Closed-walk bounds for the Γ-matrix Kitaev model on a modulated square lattice, K = (1, 3, 2)

Spins 3/2, each with five anticommuting Hermitian matrices Γ that square to 1, sit on an infinite square lattice with a periodic pattern of couplings. Its 2D cell has eight sites (A1 to A4, B1 to B4), and B2(−1,0) is B2 shifted by (−1,0) cells. Each cell's 16 bonds form three symmetry classes:
class 1, K₁ = 1: A1–A2, A1–A4, A2–A3, A3–A4 (making squares)
class 2, K₂ = 3: A1–B2(−1,0), A1–B3, A2–B1, A2–B4(0,−1), A3–B2, A3–B3(1,0), A4–B1(0,1), A4–B4 (making squares)
class 3, K₃ = 2: B1–B2(−1,−1), B1–B3, B2–B4, B3–B4(−1,−1) (making squares)
A site uses a different Γ for each of its bonds in H = Σ K ΓᵢΓⱼ. Bound the ground-state energy per site, e, without assuming a flux sector.

Bounds are rounded outwards (lower ones down, upper ones up), and any percentage after “over” down. Gaps come from the printed bounds.

Kitaev's mapping turns H into free Majorana fermions with conserved bond signs uᵢⱼ = −uⱼᵢ = ±1. For the best signs, e = −⟨|ε|⟩/2, averaged over the eigenvalues ε of Mᵢⱼ = iKuᵢⱼ. Row sums show |ε| ≤ 10. The moments μₙ = ⟨εⁿ⟩ count closed walks, and odd loops cancel against their reverses. Let w₁, w₂, w₃, w₄, w₅, w₆, w₇ be the mean product of iu around these loops, from −1 (π flux) to 1:
w₁: A1–B3–A3(−1,0)–B2(−1,0), two squares a cell
w₂: A1–A2–B1–B3, four squares a cell
w₃: B1–B3–B4(−1,−1)–B2(−1,−1), one square a cell
w₄: A1–A2–A3–A4, one square a cell
w₅: A1–A2–B1–B3–A3(−1,0)–B2(−1,0), eight hexagons a cell
w₆: A1–A2–B1–B2(−1,−1)–B4(−1,−1)–B3, four hexagons a cell
w₇: A1–A4–A3–A2–B1–B3, four hexagons a cell
With ΣK² = 20 at A1 and 26 at B1,
  μ₂ = 23
  μ₄ = 897 + 162w₁ + 72w₂ + 16w₃ + w₄
  μ₆ = 41042 + 13608w₁ + 7452w₂ + 2112w₃ + 114w₄ + 1944w₅ + 432w₆ + 108w₇
  μ₈ = 2049228 + 942840w₁ + 588240w₂ + 191488w₃ + 9820w₄ + 274752w₅ + 67392w₆ + 15552w₇ + 78336v
where −1 ≤ v ≤ 1 averages the 72 further loops a cell that 8 steps can trace.

Cauchy–Schwarz gives e ≥ −√μ₂/2 ≥ −2.3980. An even polynomial that touches t = |ε| from above at 4 and 6 uses more:
  71424 + 9328t² − 128t⁴ + t⁶ − 48000t = (t − 4)²(t − 6)²(124 + 20t + t²) ≥ 0.
Averaging gives 48000⟨|ε|⟩ ≤ 212194 − 7128w₁ − 1764w₂ + 64w₃ − 14w₄ + 1944w₅ + 432w₆ + 108w₇, which is at most 223648, at w₁ = −1, w₂ = −1, w₃ = 1, w₄ = −1, w₅ = 1, w₆ = 1 and w₇ = 1. So e ≥ −6989/3000 > −2.3297.

For a trial sector, take u = 1 along each bond as listed, but −1 on A1–B3, A2–B1 and B2–B4, repeated in every cell. Then w₁ = −1, w₂ = −1, w₃ = −1, w₄ = −1, w₅ = 1, w₆ = 1 and w₇ = 1, and this sector has μ₄ = 646 and μ₆ = 20240. Hölder's inequality gives e ≤ −√(μ₂³/μ₄)/2 ≤ −2.1699, and polynomials under |ε| of degree 8, 12 and 60 give −2.3045, −2.3181 and −2.3226. An uncertified band sum is −2.3227.

Any even polynomial above |ε| on [0, 10] bounds e from below once every loop is given its worst flux. A linear program picks one of each degree, and Sturm's theorem checks it. The last two columns describe the uncertified optimum, and like the gap they use the loop relations.
degree | loop types | e ≥ | with loop relations | relative gap to −2.3226 | touches at t | w₁, w₂, w₃, w₄
2 | 0 | −2.3980 | −2.3980 | 3.2% | 4.8 | –
4 | 4 | −2.3693 | −2.3693 | 2.0% | 4.6, 10.0 | −1, −1, −1, −1
6 | 7 | −2.3286 | −2.3265 | 0.17% | 3.5, 5.8 | −1, −1, −1, −1
8 | 24 | −2.3286 | −2.3256 | 0.13% | 3.4, 5.8, 10.0 | −1, −1, −1, −1
10 | 73 | −2.3286 | −2.3235 | 0.039% | 3.1, 4.8, 6.0 | −1, −1, −1, −1
12 | 326 | −2.3286 | −2.3233 | 0.030% | 3.1, 4.7, 6.0, 10.0 | −1, −1, −1, −1
Loops of types 2 and 3 merge into one of type 6, whose sign is their product. That relation requires −w₂ + w₃ + w₆ ≤ 1. Without the relations, the optimum at degree 6 has w₂ = −1, w₃ = 0.07 and w₆ = 1, which makes the left side 2.07.

The best lower bound is the table's entry for degree 12 with loop relations, from a separate polynomial that isn't printed. So −2.3233 ≤ e ≤ −2.3226. At degree 12 with the loop relations, w₁ ≥ −0.99 would force e ≥ −2.3221, so over 99% of those squares have π flux; and w₂ ≥ −0.98 would force e ≥ −2.3223, so over 99% of those squares have π flux; and w₃ ≥ −0.78 would force e ≥ −2.3225, so over 89% of those squares have π flux. Only w₁, w₂ and w₃ were tested in this way.